Onsager's bound for 200 ions in an anisotropic harmonic trap

200 classical point ions move in three dimensions, each of charge q = 1. A pair at distance r has the energy qq′/r, and the trap gives each particle (x² + 2y² + 16z²)/2. Enclose the lowest energy E₀.

Bounds are rounded outwards (lower ones down, upper ones up), and the balanced spring constants down. Gaps come from the printed bounds.

Onsager's idea is to smear each charge over a ball of radius a. By Newton's theorem that can only lower the repulsions, and it adds the self-energy 3q²/(5a). The result is a charged fluid, whose energy is convex in its density, so it can't lie below the fluid's equilibrium.

The fluid. A uniform ellipsoid with charge Q = 200 cancels the trap if its semi-axes have the product 3Q/19 = 600/19 and its depolarizing factors are 1/19, 2/19 and 16/19. The semi-axes X, Y, Z = 8.36639, 5.16935, 0.73017 balance spring constants of 0.99999, 1.99999, 15.99998, just below the true ones, which keeps the bound valid. Its energy is 0.9Q² R_F(X², Y², Z²) = 36000 × 0.219952 ≈ 7918.27, with Carlson's elliptic integral.

Smearing also raises a particle's trap energy by (19/10)qa². The two costs are least at a³ = (3/19)q, when the ball has the fluid's density, and then total 0.9q²/a. So a = 0.5405, and with the unrounded a each particle costs 1.66515. Subtracting 333.03 gives E₀ ≥ 7585.24.

The best of 81 numerical descents gives 7585.24 ≤ E₀ ≤ 7593.52. Smearing adds 11.69 to each of its second moments Σqx², which the table compares with the fluid's.
axis | fluid's edge | farthest particle | fluid's moment | crystal's | smeared crystal's
x | 8.37 | 7.70 | 2800 | 2781 | 2793
y | 5.17 | 4.51 | 1069 | 1053 | 1065
z | 0.73 | 0.36 | 21.33 | 11.01 | 22.70

Overlapping balls account for 9.3% of the gap (uncertified, from unrounded values): 621 pairs within 1.08, the closest at 0.82. The rest is the smeared crystal's energy above the fluid's. Relative to the correlation energy, 324.8, by which the crystal undercuts the 7918.27 of the fluid, the gap is 2.5%. Other shapes, each at its best size, do no better:
smearing | lower bound | gap
hollow spheres | 7568.6 | 7.7%
Gaussian clouds | 7573.9 | 6.0%

By the virial theorem the trap holds a third of E₀, so in any ground state its energy is between 2528.41 and 2531.18.